Density-matrix bounds for singlet AlAs as its bond stretches, (8e, 8o)

The bond length is set to r = 1.8, 2.16, 2.6, 3.1, 3.7, 4.3 and 5.4 Å. At each point H is the Coulomb Hamiltonian of 8 electrons in the 8 natural orbitals of a ¹A₁ CASSCF/cc-pVDZ solution, with 19 inner orbitals (10 a₁, 1 a₂, 4 b₁, 4 b₂) kept full. The orbitals are instead those of ¹A₂ at 3.1, 3.7, 4.3 and 5.4 Å and ¹B₁ at 2.6 Å. This finite model is defined by its integrals in double precision, and its lower bounds say nothing about the continuum.

Orbitals at 2.16 Å (C2v labels; main atomic weights):
1 (a₁): σ; As 4s 70%, Al 3s 17%
2 (b₁), 3 (b₂): π; As 4p 69%, Al 3p 30%
4 (a₁): σ; Al 3s 48%, As 4p 34%
5 (a₁): mixed σ; As 4p 45%, Al 3p 29%
6 (b₁), 7 (b₂): π*; Al 3p 67%, As 4p 30%
8 (a₁): σ*; Al 3p 37%, As 4p 16%, non-valence 28%

E(r) is H's lowest singlet eigenvalue, in millihartree (mEh) from −2475.980 hartree. The correlation energy will mean its depth below Φ, the closed-shell determinant of these orbitals with most weight in that state (or the lowest, where none has any). How do the lower bounds hold up along this path, and do MP2 or coupled cluster fall below them?

Energy bounds are rounded outwards (lower ones down, upper ones up), and MP2, CCSD and CCSD(T) energies towards E. The bounds' gaps, and the percentages that follow, come from the printed numbers.

⟨H⟩ is linear in the one- and two-electron density matrices (the moments), so its minimum under conditions that every state obeys is a lower bound, here certified in interval arithmetic. The minimizing moments are called the optimum. With annihilators a, occupations n = a†a and their total N, ⟨B†B⟩ ≥ 0 for any linear combination B of monomials aa (D), a†a† (Q) or a†a (G). For aaa (T1) or a†aa (T2), the three-electron terms cancel in ⟨B†B + BB†⟩ ≥ 0. The moments are spin-invariant, and obey the sum rules ⟨X(N − 8)⟩ = ⟨XS_z⟩ = 0 for X = 1 or a†a.

Full CI gives the trial state Ψ, which is numerically exact, so the gaps below are the lower bounds' own slack.
r | state | natural occupations | weight of Φ | correlation energy | E ≤
1.8 Å | ¹A₁ | 1.99 1.95 1.95 1.84 0.15 0.06 0.06 0.01 | 0.87 | 97.4 | −23.076
2.16 Å | ¹A₁ | 1.99 1.91 1.91 1.84 0.16 0.09 0.09 0.01 | 0.84 | 107 | −107.402
2.6 Å | ¹B₁ | 1.99 1.92 1.88 1.01 0.99 0.13 0.05 0.03 | < 0.01 | 90.8 | −98.92
3.1 Å | ¹A₂ | 2.00 1.95 1.88 1.00 1.00 0.06 0.06 0.06 | < 0.01 | 67.9 | −74.383
3.7 Å | ¹A₂ | 2.00 1.91 1.83 1.00 1.00 0.16 0.05 0.05 | < 0.01 | 77.6 | −44.940
4.3 Å | ¹A₂ | 2.00 1.91 1.63 1.00 1.00 0.36 0.05 0.05 | < 0.01 | 95.9 | −25.759
5.4 Å | ¹A₂ | 2.00 1.91 1.24 1.00 1.00 0.75 0.05 0.05 | < 0.01 | 137 | −14.41
At 2.6 Å, 3.1 Å, 3.7 Å, 4.3 Å and 5.4 Å, Φ is a poor reference. It may lie well above the Hartree–Fock determinant, which would make the relative gaps there look smaller.

Lower bounds, with each gap as a share of the correlation energy:
r | DQ | DQG | DQG+T1 | DQG+T1+T2
1.8 Å | −531 (521%) | −43.9 (21%) | −32.04 (9.2%) | −23.990 (0.94%)
2.16 Å | −895 (736%) | −135.7 (26%) | −121.77 (13%) | −109.076 (1.6%)
2.6 Å | −1083 (1084%) | −135.8 (41%) | −120.6 (24%) | −102.26 (3.7%)
3.1 Å | −1311 (1821%) | −94.29 (29%) | −87.28 (19%) | −75.684 (1.9%)
3.7 Å | −1498 (1873%) | −60.38 (20%) | −54.69 (13%) | −45.861 (1.2%)
4.3 Å | −1642 (1685%) | −37.20 (12%) | −32.61 (7.1%) | −26.590 (0.87%)
5.4 Å | −1844 (1335%) | −23.72 (6.8%) | −19.90 (4.0%) | −16.58 (1.6%)
mean seconds | 0.09 | 0.2 | 0.3 | 2.1

Next is the DQG optimum, uncertified. An eigenvalue is the least value of a condition's mean square over B with coefficients of norm 1 (– if above −10⁻⁵). At 2.16 Å, 2.6 Å, 3.1 Å, 3.7 Å, 4.3 Å and 5.4 Å another singlet is so close that the optimum may resemble a mixture of states.
r | DQG gap | largest difference from Ψ's occupations | T1 eigenvalue | T2 eigenvalue | gap closed by T1
1.8 Å | 20.824 | 0.063 | −0.021 | −0.028 | 57%
2.16 Å | 28.298 | 0.27 | −0.035 | −0.042 | 49%
2.6 Å | 36.88 | 0.33 | −0.035 | −0.050 | 41%
3.1 Å | 19.907 | 0.16 | −0.028 | −0.040 | 35%
3.7 Å | 15.44 | 0.11 | −0.033 | −0.050 | 37%
4.3 Å | 11.441 | 0.066 | −0.036 | −0.064 | 40%
5.4 Å | 9.31 | 0.11 | −0.077 | −0.098 | 41%

At 2.16 Å, Ψ has the leading weights |22220000⟩ 0.838, |22202000⟩ 0.039, |21211100⟩ 0.022 (digits are occupations of that point's natural orbitals, in order). The DQG optimum violates T2, for example on orbitals 3 [π] and 6, 7 [π*]. For B = a†₆↑a₇↑a₃↑ (braces are anticommutators), {B†, B} = n₃↑(1−n₆↑)n₇↑ + (1−n₃↑)n₆↑(1−n₇↑) = n₆↑ − n₃↑n₆↑ + n₃↑n₇↑ − n₆↑n₇↑ has the mean 0.011 in Ψ, but −0.010 in that optimum. Alone, this inequality gives E ≥ −135.4, closing 1.1% of the gap.

That optimum also violates T1, for example on orbitals 3 [π] and 7 [π*]. For B = a₇↑a₃↓a₃↑, {B†, B} = n₃↑n₃↓n₇↑ + (1−n₃↑)(1−n₃↓)(1−n₇↑) = 1 − n₃↑ − n₃↓ − n₇↑ + n₃↑n₃↓ + n₃↑n₇↑ + n₃↓n₇↑ has the mean 0.007 in Ψ, but −0.016 in that optimum. Alone, this inequality gains next to nothing.

At 2.6 Å, where the DQG gap is largest in mEh, Ψ has the leading weights |22211000⟩ 0.873, |22011200⟩ 0.024, |22111100⟩ 0.020. The DQG optimum violates T2, for example on orbitals 2 [σ], 3 [π], 4 [σ] and 5 [As 4pπ]. Take B₁ = a†₂↓a₅↑a₃↑ and B₂ = a†₄↓a₅↑a₃↑.
rounded mean of | Ψ | DQG
{B₁†, B₁} = (1−n₂↓)n₃↑n₅↑ + n₂↓(1−n₃↑)(1−n₅↑) = n₂↓ − n₂↓n₃↑ − n₂↓n₅↑ + n₃↑n₅↑ | 0.031 | 0.006
{B₂†, B₂} = n₃↑(1−n₄↓)n₅↑ + (1−n₃↑)n₄↓(1−n₅↑) | 0.018 | 0.004
{B₁†, B₂} = −[n₃↑n₅↑ − (1−n₃↑)(1−n₅↑)]a†₄↓a₂↓ = (1 − n₃↑ − n₅↑)a†₄↓a₂↓ | 0.007 | 0.021
In the last column the cross term's size exceeds the Cauchy–Schwarz limit √(0.006×0.004) = 0.005. For B = B₁ − B₂, ⟨B†B + BB†⟩ = 0.006 + 0.004 − 2×0.021 = −0.032, against 0.035 in Ψ. Alone, this 2×2 block gives E ≥ −135.5, closing 0.8% of the gap.

That optimum also violates T1, for example on orbitals 4 [σ], 5 [As 4pπ] and 8 [Al 3pπ]. Take B₁ = a₈↑a₄↓a₄↑ and B₂ = a₈↑a₅↓a₅↑.
rounded mean of | Ψ | DQG
{B₁†, B₁} = n₄↑n₄↓n₈↑ + (1−n₄↑)(1−n₄↓)(1−n₈↑) = 1 − n₄↑ − n₄↓ − n₈↑ + n₄↑n₄↓ + n₄↑n₈↑ + n₄↓n₈↑ | 0.008 | 0.009
{B₂†, B₂} = n₅↑n₅↓n₈↑ + (1−n₅↑)(1−n₅↓)(1−n₈↑) | 0.009 | 0.006
{B₁†, B₂} = [n₈↑ + (1−n₈↑)]a†₄↑a†₄↓a₅↓a₅↑ = a†₄↑a†₄↓a₅↓a₅↑ | 0.000 | −0.019
In the last column the cross term's size exceeds the Cauchy–Schwarz limit √(0.009×0.006) = 0.007. For B = B₁ + B₂, ⟨B†B + BB†⟩ = 0.009 + 0.006 − 2×0.019 = −0.023, against 0.017 in Ψ. Alone, this 2×2 block gains next to nothing.

At 5.4 Å, Ψ has the leading weights |22211000⟩ 0.594, |22011200⟩ 0.360, |20211020⟩ 0.013. The DQG optimum violates T2, for example on orbitals 3 [σ], 4, 5 [As 4pπ] and 6 [σ*]. Take B₁ = a†₆↓a₅↑a₄↑ and B₂ = a†₃↓a₅↑a₄↑.
rounded mean of | Ψ | DQG
{B₁†, B₁} = n₄↑n₅↑(1−n₆↓) + (1−n₄↑)(1−n₅↑)n₆↓ = n₆↓ + n₄↑n₅↑ − n₄↑n₆↓ − n₅↑n₆↓ | 0.000 | 0.112
{B₂†, B₂} = (1−n₃↓)n₄↑n₅↑ + n₃↓(1−n₄↑)(1−n₅↑) | 0.000 | −0.012
{B₁†, B₂} = −[n₄↑n₅↑ − (1−n₄↑)(1−n₅↑)]a†₃↓a₆↓ = (1 − n₄↑ − n₅↑)a†₃↓a₆↓ | 0.000 | −0.074
The last column's −0.012 for B₂ is already impossible, and the cross term makes it worse. For B = B₁ + 2B₂, ⟨B†B + BB†⟩ = 0.112 − 4×0.012 − 4×0.074 = −0.232, against 0.000 in Ψ. Alone, this 2×2 block, the better of two tried, gives E ≥ −23.63, closing 1.0% of the gap.

MP2, CCSD (iterated from the CISD amplitudes) and CCSD(T) are floating-point values for the same H, on the restricted Hartree–Fock solution that Φ relaxes to. A – means that the method was not run, the reference being too poor, or did not converge.
r | HOMO–LUMO gap (hartree) | MP2 | CCSD | CCSD(T)
1.8 Å | 0.30 | −7.5 | −19.4 | −21.76
2.16 Å | 0.25 | −88.6 | −102.3 | −105.79
2.6 Å | – | – | – | –
3.1 Å | – | – | – | –
3.7 Å | – | – | – | –
4.3 Å | – | – | – | –
5.4 Å | – | – | – | –
All the values shown lie above the upper bounds, and so above E.

One point's lower bound and another's upper bound enclose E(5.4 Å) − E(2.16 Å), which the trial energies put at 92.992.
conditions | at least | at most | width over that
DQG | −23.72 − (−107.402) = 83.682 | −14.41 − (−135.7) = 121.29 | 40%
DQG+T1 | −19.90 − (−107.402) = 87.502 | −14.41 − (−121.77) = 107.36 | 21%
DQG+T1+T2 | −16.58 − (−107.402) = 90.822 | −14.41 − (−109.076) = 94.666 | 4.1%
DQG+T1+T2 proves that 2.16 Å is the lowest of these points in this orbital space, whereas DQG+T1 cannot rule out 2.6 Å.